Local energies for Rydberg atoms with blockade on a graph of six sites and seven bonds

The bonds ⟨ij⟩ are 1–2, 1–3, 2–3, 3–4, 3–5, 4–6, 5–6. Each atom is 0 or 1 (excited, at energy δ), and bonded atoms are never both excited. Each allowed flip has amplitude −g. Enclose the lowest eigenvalue E₀ for
  (a) g = 1 on site 3 and 2 elsewhere; δ = 2 on site 6 and −3 elsewhere
  (b) g = 3 on site 3, 2 on sites 4, 5 and 1 elsewhere; δ = −6 on sites 1, 2, 1 on sites 3, 6 and −3 elsewhere
  (c) g = 2 on site 6 and 1 elsewhere; δ = −4 on sites 1, 2, −1 on sites 3, 6 and −3 elsewhere

Bounds are rounded outwards (lower ones down, upper ones up). Percentages come from the rounded numbers as printed.

(a) No off-diagonal element is positive, so by Perron–Frobenius some ground state is nonnegative and has every symmetry. Up to the site permutations (1 2) and (4 5), the amplitudes (with their weights) are ψ₁ on 000000 (1), ψ₂ on 100000 (2), ψ₃ on 001000 (1), ψ₄ on 000100 (2), ψ₅ on 000001 (1), ψ₆ on 100100 (4), ψ₇ on 100001 (2), ψ₈ on 001001 (1), ψ₉ on 000110 (1), ψ₁₀ on 100110 (2). The weight w counts the configurations that share an amplitude. H is symmetric for the squared norm Σ wψ², and ⟨H⟩ = Σ wψ(Hψ)/Σ wψ². On the amplitudes, H acts as
  (Hψ)₁ = −4ψ₂ − ψ₃ − 4ψ₄ − 2ψ₅
  (Hψ)₂ = −2ψ₁ − 3ψ₂ − 4ψ₆ − 2ψ₇
  (Hψ)₃ = −ψ₁ − 3ψ₃ − 2ψ₈
  (Hψ)₄ = −2ψ₁ − 3ψ₄ − 4ψ₆ − 2ψ₉
  (Hψ)₅ = −2ψ₁ + 2ψ₅ − 4ψ₇ − ψ₈
  (Hψ)₆ = −2ψ₂ − 2ψ₄ − 6ψ₆ − 2ψ₁₀
  (Hψ)₇ = −2ψ₂ − 2ψ₅ − ψ₇
  (Hψ)₈ = −2ψ₃ − ψ₅ − ψ₈
  (Hψ)₉ = −4ψ₄ − 6ψ₉ − 4ψ₁₀
  (Hψ)₁₀ = −4ψ₆ − 2ψ₉ − 9ψ₁₀
The row sums are −11, −11, −6, −11, −5, −12, −5, −4, −14, −15, so E₀ ≥ −15 (Gershgorin).

For any positive ψ, the lowest level is a weighted average of the entry-by-entry ratios Hψ/ψ, as the overlap of ψ with that nonnegative ground state shows. So the least ratio is a lower bound (Barta), while ⟨H⟩ is an upper bound. ψ = (2, 2, 1, 3, 1, 3, 1, 1, 5, 6) gives Hψ = (−23, −24, −7, −35, −7, −40, −7, −4, −66, −76), with ratios of about −11.5, −12, −7, −11.67, −7, −13.33, −7, −4, −13.2, −12.67. The least gives E₀ ≥ −40/3 ≥ −13.3334, and ⟨H⟩ = (−46 − 96 − 7 − 210 − 7 − 480 − 14 − 4 − 330 − 912)/(4 + 8 + 1 + 18 + 1 + 36 + 2 + 1 + 25 + 72) = −351/28 ≤ −12.5357.

ψ = (5, 5, 1, 7, 2, 8, 2, 1, 13, 15) gives Hψ = (−53, −61, −10, −89, −15, −102, −16, −5, −166, −193), with ratios of about −10.6, −12.2, −10, −12.71, −7.5, −12.75, −8, −5, −12.77, −12.87. The least gives E₀ ≥ −193/15 ≥ −12.8667, and ⟨H⟩ = (−265 − 610 − 10 − 1246 − 30 − 3264 − 64 − 5 − 2158 − 5790)/(25 + 50 + 1 + 98 + 4 + 256 + 8 + 1 + 169 + 450) = −6721/531 ≤ −12.6572.

Hence −12.8667 ≤ E₀ ≤ −12.6572, a gap of 5.7% of the trial energy's depth below the best unsymmetrized configuration (at −9). Numerically (uncertified) E₀ ≈ −12.7198, so the lower bound has 70% of the slack.

(b) Now
  (Hψ)₁ = −2ψ₂ − 3ψ₃ − 4ψ₄ − ψ₅
  (Hψ)₂ = −ψ₁ − 6ψ₂ − 4ψ₆ − ψ₇
  (Hψ)₃ = −3ψ₁ + ψ₃ − ψ₈
  (Hψ)₄ = −2ψ₁ − 3ψ₄ − 2ψ₆ − 2ψ₉
  (Hψ)₅ = −ψ₁ + ψ₅ − 2ψ₇ − 3ψ₈
  (Hψ)₆ = −2ψ₂ − ψ₄ − 9ψ₆ − 2ψ₁₀
  (Hψ)₇ = −ψ₂ − ψ₅ − 5ψ₇
  (Hψ)₈ = −ψ₃ − 3ψ₅ + 2ψ₈
  (Hψ)₉ = −4ψ₄ − 6ψ₉ − 2ψ₁₀
  (Hψ)₁₀ = −4ψ₆ − ψ₉ − 12ψ₁₀
The row sums are −10, −12, −3, −9, −5, −14, −7, −2, −12, −17, so E₀ ≥ −17.

ψ = (1, 2, 1, 1, 1, 3, 1, 1, 2, 5) gives Hψ = (−12, −26, −3, −15, −5, −42, −8, −2, −26, −74), with ratios −12, −13, −3, −15, −5, −14, −8, −2, −13, −14.8. The least gives E₀ ≥ −15, and ⟨H⟩ = (−12 − 104 − 3 − 30 − 5 − 504 − 16 − 2 − 52 − 740)/(1 + 8 + 1 + 2 + 1 + 36 + 2 + 1 + 4 + 50) = −734/53 ≤ −13.8490.

ψ = (2, 5, 1, 3, 1, 9, 1, 1, 6, 18) gives Hψ = (−26, −69, −6, −43, −6, −130, −11, −2, −84, −258), with ratios of about −13, −13.8, −6, −14.33, −6, −14.44, −11, −2, −14, −14.33. The least gives E₀ ≥ −130/9 ≥ −14.4445, and ⟨H⟩ = (−52 − 690 − 6 − 258 − 6 − 4680 − 22 − 2 − 504 − 9288)/(4 + 50 + 1 + 18 + 1 + 324 + 2 + 1 + 36 + 648) ≤ −14.2930.

Hence −14.4445 ≤ E₀ ≤ −14.2930, a gap of 6.6% of the trial energy's depth below the best unsymmetrized configuration (at −12). Numerically E₀ ≈ −14.3224, so the lower bound has 81% of the slack.

(c) Now
  (Hψ)₁ = −2ψ₂ − ψ₃ − 2ψ₄ − 2ψ₅
  (Hψ)₂ = −ψ₁ − 4ψ₂ − 2ψ₆ − 2ψ₇
  (Hψ)₃ = −ψ₁ − ψ₃ − 2ψ₈
  (Hψ)₄ = −ψ₁ − 3ψ₄ − 2ψ₆ − ψ₉
  (Hψ)₅ = −2ψ₁ − ψ₅ − 2ψ₇ − ψ₈
  (Hψ)₆ = −ψ₂ − ψ₄ − 7ψ₆ − ψ₁₀
  (Hψ)₇ = −2ψ₂ − ψ₅ − 5ψ₇
  (Hψ)₈ = −2ψ₃ − ψ₅ − 2ψ₈
  (Hψ)₉ = −2ψ₄ − 6ψ₉ − 2ψ₁₀
  (Hψ)₁₀ = −2ψ₆ − ψ₉ − 10ψ₁₀
The row sums are −7, −9, −4, −7, −6, −10, −8, −5, −10, −13, so E₀ ≥ −13.

ψ = (1, 1, 1, 1, 1, 2, 1, 1, 3, 6) gives Hψ = (−7, −11, −4, −11, −6, −22, −8, −5, −32, −67), with ratios of about −7, −11, −4, −11, −6, −11, −8, −5, −10.67, −11.17. The least gives E₀ ≥ −67/6 ≥ −11.1667, and ⟨H⟩ = (−7 − 22 − 4 − 22 − 6 − 176 − 16 − 5 − 96 − 804)/(1 + 2 + 1 + 2 + 1 + 16 + 2 + 1 + 9 + 72) = −1158/107 ≤ −10.8224.

ψ = (4, 8, 1, 10, 2, 22, 3, 1, 32, 71) gives Hψ = (−41, −86, −7, −110, −17, −243, −33, −6, −354, −786), with ratios of about −10.25, −10.75, −7, −11, −8.5, −11.05, −11, −6, −11.06, −11.07. The least gives E₀ ≥ −786/71 ≥ −11.0705, and ⟨H⟩ = (−164 − 1376 − 7 − 2200 − 34 − 21384 − 198 − 6 − 11328 − 111612)/(16 + 128 + 1 + 200 + 4 + 1936 + 18 + 1 + 1024 + 10082) ≤ −11.0595.

Hence −11.0705 ≤ E₀ ≤ −11.0595, a gap of 1.0% of the trial energy's depth below the best unsymmetrized configuration (at −10). Numerically E₀ ≈ −11.0608, so the lower bound has 88% of the slack.